Extinction rate of a population with dormancy

Each site of an infinite chain is empty (0) or holds a particle (active, A, or dormant, D). Strings of adjacent sites change as follows:
A → 0 at rate 1
A → D at rate 0.75
D → A at rate 1
A0 → AA and 0A → AA at rate 0.5 each
AD → AA and DA → AA at rate 2 each
Bound the gap α above the empty state: the supremum of the rates at which the mean particle number decays exponentially from every finite start.

Bounds are rounded outwards (lower ones down, upper ones up). The percentage width comes from the printed bounds.

Let [w] count the occurrences of a pattern w, with * for any site, and let a prime denote the expected rate of change. Empty sites can be eliminated, as in [A0] = [A] − [AA] − [AD]. Then
[A]′ = −0.75[A] + [D] − [AA] + 1.5[AD] + 1.5[DA]
[D]′ = 0.75[A] − [D] − 2[AD] − 2[DA]
[AA]′ = [A] − 4.5[AA] + 2.5[AD] + 2.5[DA] + [A*A] − [AAA] + 3[ADA]
[AD]′ = 0.75[AA] − 4.75[AD] + [DD] + 0.5[A*D] − 0.5[AAD] − 2[ADA] + 1.5[ADD]
[DA]′ = 0.75[AA] − 4.75[DA] + [DD] − 2[ADA] + 0.5[D*A] − 0.5[DAA] + 1.5[DDA]
[DD]′ = 0.75[AD] + 0.75[DA] − 2[DD] − 2[ADD] − 2[DDA]

Lower bounds. These equations need not close. It is enough to find a combination F, at least a multiple of the particle number, with F′ ≤ −γF in every finite configuration; then α ≥ γ.
- F = [A] + [D] has F′ = −[AA] − 0.5[AD] − 0.5[DA]. On the configurations A, D, AA, AD, DA, DD, −F′/F is 0, 0, 0.50, 0.25, 0.25, 0. In general −F′ = [AA] + 0.5[AD] + 0.5[DA] ≥ 0, which does not show decay.
- F = 24[A] + 30[D] − 10[AA] − 11[AD] − 13[DA] − 13[DD] = 13[A] + 17[D] + 11[0A] + 11[0D] + [AA] + 2[D0] has F′ = −5.5[A] − 6[D] + 3[AA] − 6.5[AD] + 3[DA] + 2[DD] − 10[A*A] − 5.5[A*D] + 10[AAA] + 5.5[AAD] + 18[ADA] + 9.5[ADD] − 6.5[D*A] + 6.5[DAA] + 6.5[DDA]. On the configurations A, D, AA, AD, DA, DD, −F′/F is 0.23, 0.20, 0.21, 0.42, 0.21, 0.21. In general −F′ − 0.17F = 0.12[A] + 0.9[D] + 1.3[0A] + 0.88[AD] + 0.21[DD] + 0.51[0DA] + 10[A0A] + 5.5[A0D] + 7.49[AD0] + 3.49[ADD] + 6.5[D0A] + 0.51[DDA] ≥ 0, so α ≥ 0.17.

Upper bounds. Ending the process once its particles span more than 2 sites only speeds the decay. The shapes A, D, AA, AD, DA, DD then have the generator G = [[−2.75,0.75,1,0,0,0], [1,−1,0,0,0,0], [2,0,−4.5,0.75,0.75,0], [0,1,3,−5.25,0,0.75], [0,1,3,0,−5.25,0.75], [0,0,0,1,1,−2]]. The vector f = (34, 62, 32, 41, 41, 53) has −Gf = (15, 28, 14.5, 17.5, 17.5, 24) ≤ 0.454f, so α ≤ 0.454. Widths 1, 2, 3, 5, 7 with f optimized give 0.644, 0.449, 0.347, 0.269, 0.2470 (the last in 2 s).

An F with F′ ≥ −γF likewise gives α ≤ γ. Linear programs over the patterns up to each length, verified in integers, give:
length | α ≥ | α ≤ | seconds
1 | none | 0.848 | 0.2
2 | 0.209 | 0.415 | 0.2
3 | 0.233 | 0.298 | 0.3
4 | 0.2372 | 0.264 | 0.7
5 | 0.2380 | 0.251 | 9

So 0.2380 ≤ α ≤ 0.2470, a width of 3.6% of the upper bound. Of the lengths tried, 2 is the first to prove exponential extinction.